Band minimum with Raman-type spin–orbit coupling, in a square lattice with plane group p4

A spin-½ particle in the infinite plane has H = p² + 0.8 p₁σy + 0.2 σz + V, where p₁ and p₂ are the components of −i∇ along ∇x and across it (on the side of ∇y), and

V = −C₁ + 2 C₂
C₁ = cos(2x + y) + cos(x − 2y)
C₂ = cos 2x cos 2y

Lengths are in units of a/2π and energies of (2πħ/a)²/2m, for a square of side a. Reciprocal vectors G = (h, j) have integer entries, and |G|² = h² + j². Bound its least energy E₁ over all Bloch vectors. Γ is the point k = 0.

Bounds are rounded outwards (lower ones down, upper ones up), and squared distances are rounded up. Percentages come from the printed numbers.

Term by term V ≥ −(1×2 + 2×1) = −4, and subdividing the cell proves V ≥ v = −3.29. First bound E₀, the least energy of p² + V, whose eigenfunction is positive and so fully symmetric.

function | t = p² | mean square
f₁ = 1 | 0 | 1
f₂ = cos x + cos y | 1 | 1
f₃ = cos(2x + y) + cos(x − 2y) | 5 | 1
f₄ = cos 2x cos 2y | 8 | 1/4
f₅ = cos 3x + cos 3y | 9 | 1
f₆ = cos(3x − y) + cos(x + 3y) | 10 | 1
f₇ = cos(4x − y) + cos(x + 4y) | 17 | 1
f₈ = cos(4x + 2y) + cos(2x − 4y) | 20 | 1
f₉ = cos(4x + 3y) + cos(3x − 4y) | 25 | 1

C₁f₁ = f₃
C₂f₁ = f₄
Vf₁ = −f₃ + 2 f₄
C₁f₃ = f₁ + f₆ + (1/2) f₈
C₂f₃ = (1/4) f₂ + (1/4) f₅ + (1/4) f₇ + (1/4) f₉
Vf₃ = −f₁ + 0.5 f₂ + 0.5 f₅ − f₆ + 0.5 f₇ − 0.5 f₈ + 0.5 f₉

Orthogonal to f₁ and f₃, p² + V ≥ t + v ≥ 1 − 3.29 = −2.29. So E = −2.328 is a lower bound if the Schur complement of p² + V − E on f₁ and f₃ is nonnegative. Each other function lowers that by at most the product of its couplings over t + v − E, which leaves [[a, b], [b, c]], with
a = 2.328 − 1/7.038 ≥ 2.1859
c = 7.328 − 0.25/0.038 − 0.25/8.038 − 1/9.038 − 0.25/16.038 − 0.25/19.038 − 0.25/24.038 ≥ 0.5681
b = −1
As a > 0 and ac ≥ b², E₀ ≥ −2.328. From above, f₁ + u f₃ has energy (−2 u + 5 u²)/(1 + u²), and u = 0.19 gives E₀ ≤ −0.192. More functions give −0.3427 ≤ E₀ ≤ −0.3426.

Without V the least energy is min [p² − √(0.64 p² + 0.04)] = −0.2225, so E₁ ≥ −3.513. Multiplying the minimizing spinor plane wave by that eigenfunction gives E₁ ≤ E₀ − 0.2225 ≤ −0.565. Completing squares, H = (p₁ + 0.4σy)² + p₂² − 0.16 + 0.2σz + V. A gauge field, even a matrix one, can't bring the kinetic energy below that of the spinor's modulus, so this diamagnetic inequality gives E₁ ≥ E₀ − 0.16 − 0.2 ≥ −0.703. Or give a share s of p² to the spin terms and the rest to V, and add the two parts' least energies. These rows include the best of s = 0.1, 0.2, …, 0.9:

s | spin part ≥ | lattice part ≥ | E₁ ≥
0.2 | −0.813 | −0.437 | −1.250
0.4 | −0.425 | −0.595 | −1.020
0.6 | −0.305 | −0.880 | −1.185

V's symmetries that keep the two axes, with the spin turned to match, leave 1/2 of the zone, a quadrilateral with corners X = (0, 1/2), X′ = (0, −1/2), M = (1/2, 1/2) and M′ = (1/2, −1/2). Keep 354 spinor waves, and use H ≥ p² − 0.8 |p| − 3.49 on the rest, with |p| ≥ |G| − max |k|, in a Schur complement at energy 0.5, to get a lower matrix. Cut the domain into cells, and let μ be the lower matrix's least eigenvalue at k, which is at most the lowest band there. For any point c, μ − |k − c|² is concave in k, so its least value at the corners bounds the whole cell. With rounded entries, eight triangles give E₁ ≥ −0.605:

corners | μ there | c | squared distance to c | least difference
(0, 0), X′, (1/4, 0) | −0.570, −0.417, −0.582 | (0.15, −0.1) | 0.033, 0.183, 0.020 | −0.603
X, (0, 0), (1/4, 0) | −0.417, −0.570, −0.582 | (0.15, 0.1) | 0.183, 0.033, 0.020 | −0.603
X, M, (1/4, 0) | −0.417, −0.420, −0.582 | (0.25, 0.15) | 0.185, 0.185, 0.023 | −0.605
(1/4, 0), X′, M′ | −0.582, −0.417, −0.420 | (0.25, −0.15) | 0.023, 0.185, 0.185 | −0.605
(1/4, 0), (3/8, 1/4), (1/2, 0) | −0.582, −0.533, −0.580 | (0.37, 0) | 0.015, 0.063, 0.017 | −0.597
(1/4, 0), (1/2, 0), (3/8, −1/4) | −0.582, −0.580, −0.532 | (0.37, 0) | 0.015, 0.017, 0.063 | −0.597
(3/8, −1/4), (1/2, 0), M′ | −0.532, −0.580, −0.420 | (0.5, −0.09) | 0.042, 0.009, 0.169 | −0.589
(3/8, 1/4), M, (1/2, 0) | −0.533, −0.420, −0.580 | (0.5, 0.09) | 0.042, 0.169, 0.009 | −0.589

Ritz's value at about (0.329, 0.002), found by the bisection below, gives E₁ ≤ −0.583576. The slack is the distance to the best upper bound, as a share of E₀ − E₁ ≈ 0.241. Now bisect the worst cell repeatedly, each half keeping its parent's bound if that is better. Here the corner values and distances aren't rounded.

method | E₁ ≥ | slack | time
diamagnetic | −0.703 | 50% | –
sharing, s = 0.4 | −1.020 | 181% | –
two triangles | −0.731 | 61% | 0.5 s
eight triangles | −0.604 | 8.5% | 2.6 s
30 triangles | −0.5864 | 1.2% | 9.9 s
120 triangles | −0.583578 | 0.00083% | 29 s

So −0.583578 ≤ E₁ ≤ −0.583576. At Γ the band is at least −0.570, so the minimum isn't there. The spin terms gain between 1.08 and 1.09 times what they do without V. At other couplings:

spin–orbit terms times | E₀ − E₁ | without V | a near-best k
0.5 | [0.205, 0.206] | 0.200 | (0, 0)
1 | [0.240, 0.241] | 0.223 | (0.33, 0.002)
1.5 | [0.412, 0.413] | 0.388 | (0.50, 0)